Ground-state energy of soft matter in 8 dimensions with the dome-shaped repulsion max(0, 1 − (r/2)²)³

Identical classical particles lie in 8 dimensions at mean density 1, with the pair energy v(r) = max(0, 1 − (r/2)²)³. They may coincide. Bound e₀, the infimum of the energy per particle e over all periodic configurations, with any cell and any number of particles in it.

Bounds are rounded outwards (lower ones down, upper ones up). Unless stated otherwise, gaps come from the printed bounds.

Poisson summation gives, for any smooth and rapidly falling radial h,
e = [ĥ(0) − h(0)]/2 + ½ Σ n (v − h)(r) + ½ Σ m ĥ(k),
where n is the mean number of partners at distance r, m ≥ 0 is the Bragg intensity at |k| > 0 (1 for each reciprocal vector of a lattice), and transforms use exp(−2πik·x). The first term is Cohn and Kumar's bound if h ≤ v and ĥ ≥ 0. Numerically v̂(0) = 29.69, and v̂ dips to −0.094 at k = 0.98, so h = v isn't allowed. The E₈ crystal has its first Bragg shell at 1.414, and putting that at the dip would take (1.414/0.98)⁸ = 19 particles per site.

The best trial crystal from a wider scan, and four of its rivals, with each pair on a site costing v(0) = 1. Both v and e use the unrounded r, and e covers all shells, with the tail bounded.
crystal | per site | first three r (n) on other sites | v(r) | e, at most
E₈ | 11 | 1.908 (2640), 2.699 (23760), 3.306 (73920) | 0.000715, 0, 0 | 5.94380
E₈ | 12 | 1.929 (2880), 2.729 (25920), 3.342 (80640) | 0.000334, 0, 0 | 5.9813
E₈ | 10 | 1.886 (2400), 2.667 (21600), 3.266 (67200) | 0.00136, 0, 0 | 6.135
E₈ | 13 | 1.949 (3120), 2.756 (28080), 3.375 (87360) | 0.000129, 0, 0 | 6.202
E₈ | 14 | 1.967 (3360), 2.782 (30240), 3.407 (94080) | 3.54×10⁻⁵, 0, 0 | 6.560
Thick alternating slabs of two crystals do better: E₈ with 12 per site (volume 0.96 per particle, e ≤ 6.20579) and E₈ with 11 per site (volume 1.01 per particle, e ≤ 5.87379). The lever rule gives them 1/5 and 4/5 of the particles, so e₀ ≤ 5.94019.

A certificate of degree 3. With x = 0.5πr² and y = πk²/0.5, the transform takes x, x², x³ times e⁻ˣ to 4 − y, 20 − 10y + y², 120 − 90y + 18y² − y³ times 0.5^(−4) e⁻ʸ. So
h = (0.996 + 0.133x + 0.00622x² − 0.00938x³) e⁻ˣ has
ĥ = 0.5^(−4) (0.5268 + 0.649y − 0.16262y² + 0.00938y³) e⁻ʸ.
Interval arithmetic proves h ≤ v and ĥ ≥ 0. It's nearly tight at r = 0 (v = 1.000, h = 0.9960), r = 1.93 (v = 0.0003253, h = 0.0003113) and k = 1.22 (ĥ = 6.3×10⁻⁵). With ĥ(0) = 8.4288 it gives e₀ ≥ 3.7.

Higher degrees, verified in the same way, with the best of five widths. Gaps are relative to the upper bound. The shells (uncertified) are the first with a weight over 0.001 in the relaxed optimum, the cheapest n, m ≥ 0 that obey Poisson's formula to that degree. No configuration need have them.
degree | x/πr² | r (n) | k (m) | lower bound | gap | seconds (for that width)
3 | 0.5 | 0 (6.28), 1.926 (3369) | 1.219 (843) | 3.77 | 37% | 0.07
7 | 0.5 | 0 (9.46), 1.916 (2826), 2.81 (4.13×10⁴) | 1.067 (274), 1.589 (5144) | 5.503 | 7.4% | 0.09
15 | 0.4 | 0 (10.3), 1.915 (2723), 2.716 (2.55×10⁴) | 1.045 (242), 1.484 (2299) | 5.9054 | 0.59% | 0.1
27 | 0.8 | 0 (10.3), 1.915 (2716), 2.709 (2.45×10⁴) | 1.044 (240), 1.477 (2165) | 5.93179 | 0.14% | 0.3
41 | 0.8 | 0 (10.3), 1.915 (2715), 2.709 (2.44×10⁴) | 1.044 (240), 1.477 (2160) | 5.93288 | 0.12% | 0.6
So 5.93288 ≤ e₀ ≤ 5.94019.

The gap, from unrounded values, shell by shell in the best trial state (within a slab, m is multiplied by its density):
crystal, per site | shell | n or m | share of gap
E₈, 12 | r = 0 | 11 | under 0.1%
E₈, 12 | r = 1.92 | 2880 | 9.7%
E₈, 12 | k = 1.042 | 250 | 1.6%
E₈, 12 | k = 1.473 | 2250 | 0.6%
E₈, 11 | r = 0 | 10 | 0.2%
E₈, 11 | r = 1.911 | 2640 | 36.9%
E₈, 11 | k = 1.047 | 238 | 5.9%
E₈, 11 | k = 1.48 | 2139 | 2.0%
The density difference between the slabs, which is intensity near k = 0, supplies 36.3%. Farther shells supply 6.8%.

The last h also proves e₀ ≥ 6.432879ρ − 0.499999 at every density ρ. If no two particles are closer than r₀, h ≤ v is only needed beyond it, and degree 41 gives e ≥ 5.94141 for r₀ = 0.05. So no configuration that keeps all particles 0.05 apart can reach e₀.